Sum-rule bounds on the polarizability of HAlCl⁺

HAlCl⁺ is linear, in the order H–Al–Cl along z. It has Al–H = 1.55 Å and Al–Cl = 2.02 Å. Ĥ is the Coulomb Hamiltonian of 8 electrons (22 more are frozen) in 8 orbitals: 8σ² 9σ² 3π⁴ of Hartree–Fock (RHF) in aug-cc-pVDZ, and the 4 virtual combinations spanning their coupled response to an electric field along z. Its rounded integrals define a finite-basis problem, not the continuum one. Energies are in Eh, with totals counted from E(RHF) = −701.776 Eh. The Fock levels are 8σ −0.816 (44% on Cl), 9σ −0.740, 3π −0.703 (95% on Cl), v₁ −0.143 (58% on Al), v₂ −0.073 and v₃ 0.145. Percentages are uncertified weights of orbitals on atoms and, below, of vectors in excitations i → a of the RHF determinant (only the largest are listed).

ψ is the lowest of 492 ¹A₁ states (in C₂v). An excited state n, at ω above it, has strength s = |⟨n|Z|ψ⟩|², where Z sums the electrons' coordinates. Bound α_zz = 2Σs/ω in atomic units, from the sums m_k = Σsωᵏ, which are expectation values in ψ, and a sharp floor under ω. Bounds are rounded outwards. Widths are taken from the printed bounds; other table entries, intermediate steps and diagnostics use unrounded values.

Z takes ψ into 491 excited ¹A₁ states, as 52% 9σ → v₁, 35% 3π → v₂ and 9.0% 8σ → v₃. The lowest (97% 3π → v₂) has ω ≥ Δ = 0.358. Both ψ and Δ come from an untimed diagonalization, and are then verified. The sums are m₀ = 8.35841, m₁ = 3.69603, m₂ = 1.74970 and m₃ = 0.931016. Putting every ω at Δ gives Unsöld's α_zz ≤ 2m₀/Δ = 16.717/0.358 ≈ 46.7. The mean is a₁ = m₁/m₀ = 0.44219, so by convexity α_zz ≥ 16.717/0.44219 ≈ 37.8. With the variance b₁² = m₂/m₀ − a₁² ≈ 0.01380, the worst case is a 2×2 matrix with elements a₁, b₁ and a* that has one level at Δ. That needs a* = 0.358 + 0.01380/(0.44219 − 0.358) ≈ 0.5219, so α_zz ≤ 16.717/(0.44219 − 0.01380/0.5219) ≈ 40.3. From m₃ the true element is a₂ ≈ 0.9217, and 16.717/(0.44219 − 0.01380/0.9217) ≈ 39.12 is a lower bound again. In general the sums through m_2k fix k Lanczos steps, and α_zz = 2m₀/(a₁ − b₁²/(a₂ − b₂²/…)). As the derivatives of 1/ω alternate in sign, this is too low when cut off after a_k (Gauss), and too high when closed by the a* that puts a pole at Δ (Radau):
k | a_k | b_k | a* | α_zz ≥ | ≤ | width/middle
1 | 0.4422 | 0.1175 | 0.5219 | 37.8 | 40.3 | 6.4%
2 | 0.9217 | 0.4565 | 0.8791 | 39.12 | 39.61 | 1.2%
3 | 1.475 | 0.4448 | 0.6899 | 39.378 | 39.454 | 0.19%
4 | 1.424 | 0.7770 | 1.181 | 39.410 | 39.432 | 0.056%
5 | 1.880 | 0.9339 | 1.605 | 39.4209 | 39.4277 | 0.017%

The 5 steps take 4 ms. At k = 2, Gauss puts the rounded strengths 7.932 at 0.415 and 0.426 at 0.949, and Radau 4.381 at 0.358, 3.906 at 0.520 and 0.071 at 1.365. The uncertified spectrum's main lines are 2.20 at 0.365 (83% 9σ → v₁), 3.03 at 0.400 (46% 3π → v₂) and 2.27 at 0.462 (47% 8σ → v₁). Radau's pole at Δ gives 62% of its bound, but that level is dark. The upper side has 38% of the unrounded slack. The oscillator strengths sum to 2m₁ = 7.39, against 8 active electrons.

For comparison, coupled Hartree–Fock with all electrons and all of aug-cc-pVDZ gives α_zz = 38.5 (uncertified). At a frequency ν < 0.358, 2/ω becomes 1/(ω − ν) + 1/(ω + ν). At k = 5, the ν² coefficient of α_zz lies in [235.56, 236.38], and α_zz(ν) in:
ν | k = 1 | k = 2 | k = 5
0.11 | [40.2, 43.8] | [42.03, 42.87] | [42.506, 42.528]
0.21 | [48.8, 57.7] | [52.3, 55.4] | [53.83, 54.03]
0.32 | [79.3, 166.5] | [95.3, 146.1] | [110, 122]

Changing Al–Cl from 2.02 Å, with new orbitals:
Al–Cl | Δ | m₀ | a₁ | b₁ | α_zz at k = 1 | at k = 5
1.80 Å | 0.385 | 7.728 | 0.4787 | 0.124 | [32.2, 34.4] | [33.7510, 33.7558]
2.40 Å | 0.293 | 9.490 | 0.3750 | 0.129 | [50.6, 55.6] | [54.293, 54.314]

So α_zz rises at each step from 1.80 Å to 2.40 Å.